Magnetization steps of spins 1/2 on a polyhedron of 12 triangles and 12 quadrilaterals

All 20 sites have spin s = 1/2. H = Σ J Sᵢ·Sⱼ over 42 bonds:
J = 1 on the path 1–2–…–13, 1–15, 1–18, 2–5, 2–11, 2–16, 2–19, 3–10, 4–6, 4–7, 4–9, 4–10, 6–17, 6–18, 6–19, 8–13, 8–14, 8–17, 8–20, 10–12, 10–13, 12–14, 12–15, 12–16, 14–15, 15–16, 15–18, 15–20, 17–18, 18–19, 18–20
Bound the lowest energy E(S) of each total spin. With M the total Sᶻ, which M are provably the ground state's in H − hM?

Bounds on E(S) are rounded outwards (lower ones down, upper ones up). Gaps, steps and percentages come from the printed numbers.

The polarized state has E(10) = 42×0.25 = 10.5. A magnon Σ uᵢS⁻ᵢ lowers this by ε if εuᵢ = Σⱼ J sⱼ(uᵢ − uⱼ). Here Σⱼ J sⱼ is 1.5 on {1,3,5,7,9,11,13,14,16,17,19,20} and 3 on {2,4,6,8,10,12,15,18}, which leads to ε(ε − 3/2)⁶(ε − 5/2)(ε − 4)²(ε² − 4ε + 9/4)²(ε² − (9/2)ε + 3)(ε² − 5ε + 19/4)² = 0. The largest ε is 4 (2-fold). Magnons are bosons whose hard cores and SᶻSᶻ repulsion (J > 0) only raise the energy, so E(10 − k) ≥ 10.5 − 4k, and ε is the saturation field. A mode with this ε has u = 1 on {4,12,18} and −1 on {6,10,15}, and 0 elsewhere.

For S = 4, split H − (24/23)M into solvable pieces and their symmetry images, whose minima add up to a lower bound. S(A) sums the spins on the sites A, and a ⊗ b → c gives the sizes of two spins and of their sum. M′ is a piece's own M:
  (8/69) S₂·S(1,5) − (4/23)M′ is least at 1/2 ⊗ 1 → 1/2: (8/69)×(−1) − (4/23)×(1/2) = −14/69 [12 images]
  (53/69) S₂·S(1,3,5,11,16,19) is least at 1/2 ⊗ 3 → 5/2: (53/69)×(−2) = −106/69; likewise S₈·S(7,9,13,14,17,20)
  (1/46) S₄·S(3,5,7) − (1/23)M′ is least at 1/2 ⊗ 3/2 → 1: (1/46)×(−5/4) − (1/23)×1 = −13/184 [24 images]
  (1/4) S(1,15,18)² is least at spin 1/2: (1/4)×(3/4) = 3/16 [12 images]
  (10/23) S(1,20)·S(15,18) − (10/23)M′ is least at 1 ⊗ 1 → 0: (10/23)×(−2) − (10/23)×0 = −20/23 [6 images]
Bonds in several pieces get their full J: 53/69 + 2×8/69 = 1 on 1–2; 1/2 + 10/23 + 3×1/46 = 1 on 1–15; 2×1/2 = 1 on 4–6 (and bonds equivalent by symmetry). The pieces' fields total 10/23 + 2×4/23 + 6×1/23 = 24/23 on 1, 3, 5, 7, 9, 11, 13, 14, 16, 17, 19, 20; 6×4/23 = 24/23 on 2, 8; 2×10/23 + 4×1/23 = 24/23 on 4, 6, 10, 12, 15, 18. Subtract the squares' s(s+1) terms, 27/4. The sum is −12×14/69 − 2×106/69 − 24×13/184 + 12×3/16 − 6×20/23 − 27/4 = −2335/138, so at M = S, E(S) ≥ −2335/138 + (24/23)S.

A moment bound minimizes ⟨H⟩ requiring only ⟨O†O⟩ ≥ 0 for spin polynomials O of a given degree, and that S² acts as S(S+1) in the moments used. From degree 2 it also uses two facts about a sector's lowest state: ⟨[H, Sᵢ·Sⱼ×Sₖ]⟩ = 0, and ⟨[O, [H, O]]⟩ ≥ 0 for O = Σ c Sᵢ·Sⱼ. At S = 4 the sizes are 17 (<0.1 s) and 717 (3 s) moments. Certified bounds on E(S), with the pieces retuned for each S:
S | multiplets | magnons ≥ | pieces ≥ | degree 1 ≥ | degree 2 ≥ | trial ≤
9 | 19 | 6.500 | 6.150 | −10.501 | 6.396 | 6.500
8 | 170 | 2.500 | 1.800 | −14.096 | 2.363 | 2.619
7 | 950 | −1.500 | −2.550 | −17.116 | −1.373 | −1.052
6 | 3705 | −5.500 | −6.900 | −19.467 | −4.697 | −4.472
5 | 10,659 | −9.500 | −11.143 | −21.150 | −7.344 | −7.153
4 | 23,256 | −13.500 | −12.747 | −22.162 | −9.177 | −8.871
3 | 38,760 | −17.500 | −13.000 | −22.501 | −10.481 | −10.106
2 | 48,450 | −21.500 | −13.000 | −20.983 | −11.348 | −11.210
1 | 41,990 | −25.500 | −13.000 | −19.442 | −10.747 | −10.325
0 | 16,796 | −29.500 | −13.000 | −17.346 | −10.222 | −9.513

Relative to the spectrum's width, about 10.5 + 11.21 = 21.71, the worst gaps to the trial energies are 92% for magnons (at S = 0), 18% for pieces (at S = 5), 78% for degree 1 (at S = 9) and 3.3% for degree 2 (at S = 0).

M = S is lowest wherever its trial energy − hS is below the lower bound − hS′ of every other spin S′. That proves these steps below saturation:
  M = 2 between h = 0 and −10.481 + 11.21 = 0.729
  M = 5 between h = −7.153 + 9.177 = 2.024 and −4.697 + 7.153 = 2.456
  M = 6 between h = −4.472 + 7.344 = 2.872 and −1.373 + 4.472 = 3.099
The widest of these, at 1/5 of the full M, spans 18% of the saturation field. With the upper and lower bounds swapped, the same test shows that S = 0 and 1 are never lowest at any h ≥ 0. The table leaves M = 3, 4, 7, 8 and 9 undecided.